Frustrating spins 1 on a square with coupled diagonals

All 4 sites have spin s = 1. H = Σ J Sᵢ·Sⱼ over 6 bonds:
J = 3 on 1–4, 3–4
J = 1 on 2–4
J = x on 1–2, 1–3, 2–3
As x rises from 0, bound the first point x* at which the ground state's total spin changes.

Bounds are rounded outwards (lower ones down, upper ones up), and the intercepts and slopes of the states' lines are rounded up. Percentages come from the printed bounds.

Write H = A + xB. For x ≤ 0, Lieb–Mattis applies to the sublattices {1,2,3} and {4}, of spins 3×1 = 3 and 1, so S = 2. Let E be the lowest energy with S = 2, and F that of the other 4 sectors. Certified diagonalization (<0.1 s) gives, at x = 0:
S | multiplets | energy ≥ | slope ⟨B⟩ ≤
0 | 3 | −8.001 | −1.999
1 | 6 | −8.646 | −0.244
2 | 6 | −9.708 | 2.833
3 | 3 | −2.773 | 2.846
4 | 1 | 6.999 | 3.001

Split B into solvable pieces, with S(…) summing spins:
  0.5 S(1,2,3)² ≥ 0
Subtract the squares' s(s+1) terms, 1.5×2 = 3. So B ≥ −3. By Weyl, F ≥ −8.646 − 3x while E's state at x = 0 gives E ≤ −9.707 + 2.833x, so x* ≥ 1.061/5.833 ≥ 0.181.

E and F are concave, so they lie above their chords and below their states' lines ⟨A⟩ + x⟨B⟩. The spin holds while one of E's lines is under F's chords, and has changed once one of F's lines is under E's chords. A coarse scan first finds the spin changed at x = 0.5, so start there.
x = 0.5: E ≥ −8.315 with line −9.678 + 2.728x, and F ≥ −9.001 (S = 0) with line −7.999 − 1.999x.
  −9.678 + 2.728x minus F's chord is −1.032 at 0 and 0.687 at 0.5, so x* ≥ 0.5×1.032/1.719 ≥ 0.300.
  S = 1's line from x = 0, −8.645 − 0.244x, minus E's chord is 1.063 at 0 and −0.452 at 0.5, so x* ≤ 0.5×1.063/1.515 ≤ 0.351.
x = 0.33: E ≥ −8.783 with line −9.696 + 2.772x, and F ≥ −8.737 (S = 1) with line −8.635 − 0.305x.
  [0, 0.33] is safe: at worst, at 0.33, −8.781 < −8.737.
  −9.696 + 2.772x minus F's chord is −0.04424 at 0.33 and 0.691 at 0.5, so x* ≥ 0.33 + 0.17×0.04424/0.73524 ≥ 0.3402.
  −8.635 − 0.305x minus E's chord is 0.04735 at 0.33 and −0.4725 at 0.5, so x* ≤ 0.33 + 0.17×0.04735/0.51985 ≤ 0.3455.
x = 0.348: E ≥ −8.7325 with line −9.6955 + 2.7677x, and F ≥ −8.7416 (S = 1) with line −8.6337 − 0.3098x.
  −9.6955 + 2.7677x minus F's chord is −0.045159 at 0.33 and 0.0092596 at 0.348, so x* ≥ 0.33 + 0.018×0.045159/0.0544186 ≥ 0.3449.
  −8.6337 − 0.3098x minus E's chord is 0.047066 at 0.33 and −0.0090104 at 0.348, so x* ≤ 0.33 + 0.018×0.047066/0.0560764 ≤ 0.3452.

So 0.3449 ≤ x* ≤ 0.3452. The width is 0.087% of the lower end, and Weyl's bound reached 52% of that end. To first order in x, S = 1 would cross at (−8.646 + 9.708)/(2.833 + 0.244) ≈ 0.345. Classical spins start to cant near 0.429. Further diagonalization finds a ground state with S = 1 at x = 0.346; S = 0 at x = 0.5, 1, 1.5, 2, 3 and 5; S = 1 at x = 10.